Quenched free energy of a disordered Blume–Capel chain

An infinite chain has spins σ = 0, ±1. A step adds a spin, with weight x^(1 + σσ′) for its bond, times u if it is ±1 or v if it is 0. Steps are independently of type A with (u, v) = (1, 5) or B with (u, v) = (5, 1), equally likely, and x = 4 throughout. Bound γ = lim ⟨ln Z⟩/N = −βf per step.

Bounds are rounded outwards (lower ones down, upper ones up), as are the least and greatest ratios below. Gaps come from the printed numbers.

The state is the last spin, ±1 or 0. From the old state (row) to the new (column), the transfer matrices are A = [17 20; 8 20] and B = [85 4; 40 4].

By Jensen, averaging Z itself bounds γ from above: (1/2)A + (1/2)B = [51 12; 24 12] has the characteristic polynomial λ² − 63λ + 324 and top eigenvalue (63 + 9√33)/2 ≈ 57.3505, so γ ≤ 4.0492. Multiplying each type's matrix by some c > 0 only adds ⟨ln c⟩ to γ, but can improve this annealed bound (Morita). Annealing shifts the types' frequencies to 0.249 and 0.751, and c = (3, 1) counters that. It gives [68 32; 32 32], with eigenvalue 50 + 2√337 ≈ 86.7151, and subtracting (1/2) ln 3 leaves γ ≤ 3.9134. Such weights on runs of 2, 3 and 4 steps give 3.912035, 3.9120209 and 3.9120207. From below, ln Z is convex in the entries' logarithms, so each entry may be replaced by its geometric mean: [38.0132 8.94427; 17.8885 8.94427] has eigenvalue 42.7466, and γ ≥ 3.7552.

End the product of matrices with the column e = (2, 1), which doesn't change γ. A step M after the k steps W multiplies Z by a weighted mean of the ratios of WMe's components to We's, whatever came earlier. So the mean logarithms of the least and greatest ratio bound γ.
k = 0: Ae = (54, 36): 27 to 36; Be = (174, 84): 84 to 87. So (1/2) ln 27 + (1/2) ln 84 ≤ γ ≤ (1/2) ln 36 + (1/2) ln 87, or 3.863 ≤ γ ≤ 4.025.
k = 1: AAe = (1638, 1152): 91/3 to 32; ABe = (4638, 3072): 256/3 to 773/9; BAe = (4734, 2304): 789/29 to 192/7; BBe = (15126, 7296): 608/7 to 2521/29. So (1/4) ln(91/3) + (1/4) ln(256/3) + (1/4) ln(789/29) + (1/4) ln(608/7) ≤ γ ≤ (1/4) ln 32 + (1/4) ln(773/9) + (1/4) ln(192/7) + (1/4) ln(2521/29), or 3.906 ≤ γ ≤ 3.924.
k = 2: AAAe = (50886, 36144): 2827/91 to 251/8; AABe = (140286, 98544): 2053/24 to 85.645; ABAe = (126558, 83952): 27.287 to 1749/64; ABBe = (403062, 266928): 5561/64 to 86.905; BAAe = (143838, 70128): 30.384 to 487/16; BABe = (406518, 197808): 4121/48 to 85.872; BBAe = (411606, 198576): 27.211 to 27.218; BBBe = (1314894, 634224): 86.927 to 86.930. The unrounded ratios give 3.9114 ≤ γ ≤ 3.9134.
k = 3: AAAAe = (1587942, 1129968): 31.205 to 31.263; AAABe = (4355742, 3093168): 85.579 to 85.599; AABAe = (3830526, 2691504): 27.305 to 27.313; AABBe = (12190614, 8563056): 86.895 to 86.899; ABAAe = (3847806, 2553264): 30.403 to 30.414; ABABe = (10866966, 7208304): 85.862 to 85.866; ABBAe = (10968822, 7264368): 27.213 to 27.215; ABBBe = (35037678, 23203632): 86.928 to 86.929; BAAAe = (4469886, 2180016): 31.075 to 31.087; BAABe = (12318486, 6005616): 85.637 to 85.642; BABAe = (11093238, 5398128): 27.288 to 27.290; BABBe = (35327982, 17190192): 86.903 to 86.904; BBAAe = (12506742, 6034032): 30.385 to 30.387; BBABe = (35345262, 17051952): 85.871 to 85.872; BBBAe = (35780814, 17258544): 27.211 to 27.213; BBBBe = (114302886, 55132656): 86.929 to 86.930. The unrounded ratios give 3.91195 ≤ γ ≤ 3.91216.

Gaps are relative to the plain annealed bound's excess over the last row's midpoint, 0.137.
k | sequences | γ ≥ | γ ≤ | gap | time
3 | 16 | 3.91195 | 3.91216 | 0.15% | <0.01 s
4 | 32 | 3.912013 | 3.912036 | 0.017% | <0.01 s
5 | 64 | 3.9120198 | 3.9120223 | 0.0018% | <0.01 s
6 | 128 | 3.91202054 | 3.91202081 | 0.00020% | <0.01 s

The periodic chain AB = [2245 148; 1480 112] grows at 3.8796 per step, below γ. Long pure stretches, with eigenvalues (37 + √649)/2 and (89 + √7201)/2, give 3.9534, above γ.